Five strictly correlated electrons in a row of two model atoms

On a continuous line, the density ρ is a sum of normalized peaks, with weights 1.9 for exp(−|x|) and 3.1 for exp(−1.5|x − 6|). Pairs at distance d repel with w = 1/(d + 1). V is the least mean repulsion of any plan, a joint distribution of the five positions with density ρ.

Bounds on the repulsion are rounded outwards (lower ones down, upper ones up), but the terms of a sum to the nearest. Gaps come from the printed numbers.

Let N(x) be the mean number to the left of x. For falling, convex w, Seidl's plan is optimal (Colombo, De Pascale and Di Marino): draw t uniformly from (0, 1), and put the electrons where N(x) = t, t + 1, t + 2, t + 3 and t + 4. It keeps the count in every interval as steady as whole numbers allow. Here the electrons' territories meet at x = 0.05, 4.26, 5.77 and 6.29.

To bound its energy, cut t into K equal slices. Since w is convex, a pair's mean repulsion in a slice is at least w at its mean distance (Jensen), and at most the chord of w there, drawn across all distances that the positions' ranges allow (w at the least, if they are unbounded). For K = 5, with the chords from unrounded positions:
t | ranges of the positions | mean positions | repulsion ≥ | ≤
0 to 0.2 | −∞ to −1.56, 0.05 to 0.30, 4.26 to 4.92, 5.77 to 5.88, 6.29 to 6.44 | −2.558, 0.174, 4.640, 5.830, 6.365 | 0.2680 + 0.1220 + 0.1065 + 0.1008 + 0.1829 + 0.1502 + 0.1391 + 0.4566 + 0.3670 + 0.6515 ≥ 2.544 | 2.738
0.2 to 0.4 | −1.56 to −0.87, 0.30 to 0.64, 4.92 to 5.25, 5.88 to 5.98, 6.44 to 6.63 | −1.172, 0.464, 5.100, 5.933, 6.534 | 0.3794 + 0.1375 + 0.1234 + 0.1149 + 0.1774 + 0.1546 + 0.1414 + 0.5456 + 0.4108 + 0.6246 ≥ 2.809 | 2.844
0.4 to 0.6 | −0.87 to −0.46, 0.64 to 1.15, 5.25 to 5.47, 5.98 to 6.07, 6.63 to 6.90 | −0.649, 0.874, 5.369, 6.023, 6.760 | 0.3964 + 0.1425 + 0.1303 + 0.1189 + 0.1820 + 0.1626 + 0.1452 + 0.6046 + 0.4182 + 0.5757 ≥ 2.876 | 2.908
0.6 to 0.8 | −0.46 to −0.17, 1.15 to 2.20, 5.47 to 5.64, 6.07 to 6.17, 6.90 to 7.37 | −0.309, 1.589, 5.560, 6.119, 7.109 | 0.3451 + 0.1456 + 0.1346 + 0.1188 + 0.2012 + 0.1808 + 0.1534 + 0.6414 + 0.3923 + 0.5025 ≥ 2.815 | 2.862
0.8 to 1 | −0.17 to 0.05, 2.20 to 4.26, 5.64 to 5.77, 6.17 to 6.29, 7.37 to ∞ | −0.056, 3.327, 5.709, 6.231, 8.035 | 0.2282 + 0.1478 + 0.1372 + 0.1100 + 0.2957 + 0.2561 + 0.1752 + 0.6570 + 0.3007 + 0.3566 ≥ 2.664 | 3.029

Averaging over the slices, with the last upper bound standing for V in gap/V:
K | V ≥ | V ≤ | gap/V | time
1 | 2.67 | 4.85 | 79% | 0.02 s
2 | 2.70 | 3.33 | 23% | 0.02 s
5 | 2.7416 | 2.8762 | 4.9% | 0.04 s
20 | 2.7546 | 2.7698 | 0.55% | 0.1 s
100 | 2.75614 | 2.75771 | 0.057% | 0.4 s
500 | 2.756282 | 2.756483 | 0.0073% | 2 s

The dual certificate is the Kantorovich potential u, whose slope at x is the leftward force from the other electrons when one is at x. With u(−∞) = 0, uncertified and from unrounded positions:
x | ρ | N(x) | the others | u′ | u
−4 | 0.017 | 0.017 | 0.1, 4.3, 5.8, 6.3 | 0.07 | 0.49
−3 | 0.047 | 0.047 | 0.1, 4.5, 5.8, 6.3 | 0.09 | 0.57
−2 | 0.13 | 0.129 | 0.2, 4.7, 5.8, 6.4 | 0.14 | 0.68
−1 | 0.35 | 0.350 | 0.5, 5.2, 6.0, 6.6 | 0.20 | 0.85
0 | 0.95 | 0.950 | 3.9, 5.7, 6.3, 8.3 | 0.09 | 1.03
1 | 0.35 | 1.551 | −0.5, 5.4, 6.0, 6.8 | −0.07 | 0.98
2 | 0.13 | 1.775 | −0.2, 5.6, 6.2, 7.3 | 0.01 | 0.95
3 | 0.073 | 1.870 | −0.1, 5.7, 6.2, 7.7 | 0.10 | 1.01
4 | 0.13 | 1.960 | 0.0, 5.7, 6.3, 8.4 | 0.22 | 1.16
5 | 0.53 | 2.239 | −1.4, 0.4, 5.9, 6.5 | 0.39 | 1.45
6 | 2.3 | 3.448 | −0.8, 0.7, 5.3, 6.7 | −0.04 | 1.82
7 | 0.52 | 4.653 | −0.4, 1.3, 5.5, 6.1 | −0.48 | 1.36
8 | 0.12 | 4.923 | 0.0, 3.7, 5.7, 6.2 | −0.27 | 0.99
9 | 0.026 | 4.983 | 0.0, 4.2, 5.8, 6.3 | −0.17 | 0.78

Moving the peaks, with their shapes fixed (K = 200):
centres | V ≥ | V ≤
0, 3 | 3.47653 | 3.47729
0, 4.5 | 3.02189 | 3.02258
0, 9 | 2.47803 | 2.47864
0, 12 | 2.33599 | 2.33664